Casimir bounds for Fe₁₂ as a square prism with all its sides capped

All 12 sites are Fe³⁺ (s = 5/2). H = Σ J Sᵢ·Sⱼ over 28 bonds (model values, cm⁻¹):
J = 60 on 1–9, 1–12, 2–9, 2–10, 3–10, 3–11, 4–11, 4–12, 5–9, 5–12, 6–9, 6–10, 7–10, 7–11, 8–11, 8–12
J = 20 on 1–2, 1–4, 1–5, 2–3, 2–6, 3–4, 3–7, 4–8, 5–6, 5–8, 6–7, 7–8
Bound E₀, the lowest of its 2.2×10⁹ energies, by splitting H into solvable pieces.

Bounds, including those in the coupled state's steps, are rounded outwards (lower ones down, upper ones up). Gaps, the slack and its shares come from the printed numbers.

If H is a sum of pieces, E₀ is at least the sum of their lowest eigenvalues. S(A) sums the spins on the sites A, so S(A)² = Σ s(s+1) + 2Σ Sᵢ·Sⱼ. Two such spins of sizes a and b, coupled to c (written a ⊗ b → c), have S(A)·S(B) = [c(c+1) − a(a+1) − b(b+1)]/2. Images are under the 16 symmetries generated by (2 4)(6 8)(9 12)(10 11), (1 2)(3 4)(5 6)(7 8)(10 12) and (1 5)(2 6)(3 7)(4 8).

Minimizing each bond, E₀ ≥ −12×20×(5/2)×(5/2 + 1) − 16×60×(5/2)×(5/2 + 1) = −10500. That would need S₁·S(2,4,5,9,12) = −5×8.75 = −43.75, below its minimum −33.75.

A star is a site with some of its neighbours. A linear program shares the couplings among stars:
  10 S₁·S(2,4,5,9,12) ≥ −10×(5/2)×(25/2 + 1) = −337.5 [8 images]
  50 S₉·S(1,2,5,6) ≥ −50×(5/2)×(10 + 1) = −1375; likewise S₁₀·S(2,3,6,7), S₁₁·S(3,4,7,8) and S₁₂·S(1,4,5,8)
Pairs in several pieces get their full J: 2×10 = 20 on 1–2, 1–5; 50 + 10 = 60 on 1–9 (and pairs equivalent by symmetry). So E₀ ≥ −8×337.5 − 4×1375 = −8200. No weights do better: ⟨Sᵢ·Sⱼ⟩ = −6.25 on 1–2; −7.5 on 1–5; −6.875 on 1–9 (and images) obeys all such inequalities at this energy. But it makes S(1,5,9)² = 26.25 + 2×(−7.5 − 2×6.875) = −16.25, below its minimum 0.75.

Adding triangles:
  30 S₉·S(1,2,5,6) ≥ −30×(5/2)×(10 + 1) = −825; likewise S₁₀·S(2,3,6,7), S₁₁·S(3,4,7,8) and S₁₂·S(1,4,5,8)
  10 S(1,2,9)² ≥ 10×(1/2)×(3/2) = 7.5 [8 images]
  5 S(1,5,9)² ≥ 5×(1/2)×(3/2) = 3.75 [8 images]
Pairs in several pieces get their full J: 2×10 = 20 on 1–5; 30 + 20 + 10 = 60 on 1–9 (and pairs equivalent by symmetry). Subtract the squares' s(s+1) terms, 360×8.75 = 3150. So E₀ ≥ −4×825 + 8×7.5 + 8×3.75 − 3150 = −6360. Bicliques such as S(1,6)·S(2,5,9) gain nothing.

S(A)², S(B)² and S(A)·S(B) commute, so mixed pieces are solvable too, bonded or not:
  60 S₉·S(1,2,5,6) + (85/11) S(1,2,5,6)² is least at 5/2 ⊗ 9 → 13/2: 60×(−25) + (85/11)×90 = −8850/11 [4 images]
  −(60/11) S(1,2)·S(5,6) + (25/11) S(1,2)² + (25/11) S(5,6)² is least at 5 ⊗ 5 → 10: −(60/11)×25 + (25/11)×30 + (25/11)×30 = 0 [4 images]
  −10 S₁·S₆ ≥ −10×(5/2)×(5/2) = −125/2; likewise S₁·S₈, S₂·S₅, S₂·S₇, S₃·S₆, S₃·S₈, S₄·S₅ and S₄·S₇
Pairs in several pieces get their full J: 170/11 + 50/11 = 20 on 1–2; 2×170/11 − 2×60/11 = 20 on 1–5; 170/11 − 60/11 − 10 = 0 on 1–6 (and pairs equivalent by symmetry). Subtract the squares' s(s+1) terms, 160×(35/4) = 1400. So E₀ ≥ −4×8850/11 − 8×125/2 − 1400 = −56300/11.

Any state's mean energy bounds E₀ from above. A collinear state with 9, 10, 11, 12 down frustrates 1–2, 1–4, 1–5, 2–3, 2–6, 3–4, 3–7, 4–8, 5–6, 5–8, 6–7, 7–8 and gives −16×375 + 12×125 = −4500. In a coupled state Sᵢ acts as gᵢS(A) (projection theorem), with g = 1 at first. Joining A to B adds the energy K times the product S(A)·S(B), where K = Σ J gᵢgⱼ over the bonds between them:
  Align S(1,2,5,6) to 10: g = 1/4, inner bonds 4×20×6.25 = 500.
  Align S(3,4,7,8) to 10: g = 1/4, inner bonds 4×20×6.25 = 500.
  Align S(10,12) to 5: g = 1/2.
  S(1,2,5,6) with S₉, 10 ⊗ 5/2 → 15/2: product (63.75 − 110 − 8.75)/2 = −27.5, K = 4×60×(1/4) = 60, energy −1650; g scales by (110 − 27.5)/63.75 = 22/17 and −5/17.
  S(3,4,7,8) with S₁₁, 10 ⊗ 5/2 → 15/2: product (63.75 − 110 − 8.75)/2 = −27.5, K = 4×60×(1/4) = 60, energy −1650; g scales by (110 − 27.5)/63.75 = 22/17 and −5/17.
  S(1,2,5,6,9) with S(3,4,7,8,11), 15/2 ⊗ 15/2 → 15: product (240 − 63.75 − 63.75)/2 = 56.25, K = 4×20×(11/34)×(11/34) = 2420/289, energy < 471.03; g scales by 1/2 and 1/2.
  S(1…9,11) with S(10,12), 15 ⊗ 5 → 10: product (110 − 240 − 30)/2 = −80, K = 8×60×(11/68)×(1/2) = 660/17, energy −52800/17.
So E₀ ≤ 2×500 − 2×1650 + 471.03 − 52800/17 < −4934.8, with S = 10.

method | certified E₀ | relative gap to −5072.7
28 bonds | ≥ −10500.0 | 107%
+ 252 stars | ≥ −8200.0 | 62%
+ 16 triangles | ≥ −6360.0 | 25%
+ 34 bicliques | ≥ −6360.0 | 25%
16 pieces as above | ≥ −5118.2 | 0.90%
SDP, ⟨O†O⟩ ≥ 0 for O linear in the spins (9 moments, <0.1 s) | ≥ −6300.1 | 24%
SDP, O quadratic (189 moments, 0.2 s) | ≥ −5083.7 | 0.22%
collinear | ≤ −4500.0 | 11%
coupled | ≤ −4934.8 | 2.7%
matrix-product state (80 multiplets kept, S = 10, 5 s) | ≤ −5072.7 | 0

Uncertified ⟨Sᵢ·Sⱼ⟩, averaged over images, in the matrix-product state (coupled state in brackets): 5.96 (6.07) on 1–2, 6.25 (6.25) on 1–5, −6.80 (−6.67) on 1–9. The last split's slack, −5072.7 + 5118.2 = 45.5, divides among its pieces by how far their means in that state (from unrounded correlations) exceed their minima:
piece | mean | minimum | share with images
−10 S₁·S₆ | −59.6 | −62.5 | 51%
60 S₉·S(1,2,5,6) + (85/11) S(1,2,5,6)² | −799.52 | −8850/11 | 44%
−(60/11) S(1,2)·S(5,6) + (25/11) S(1,2)² + (25/11) S(5,6)² | 0.53 | 0 | 5%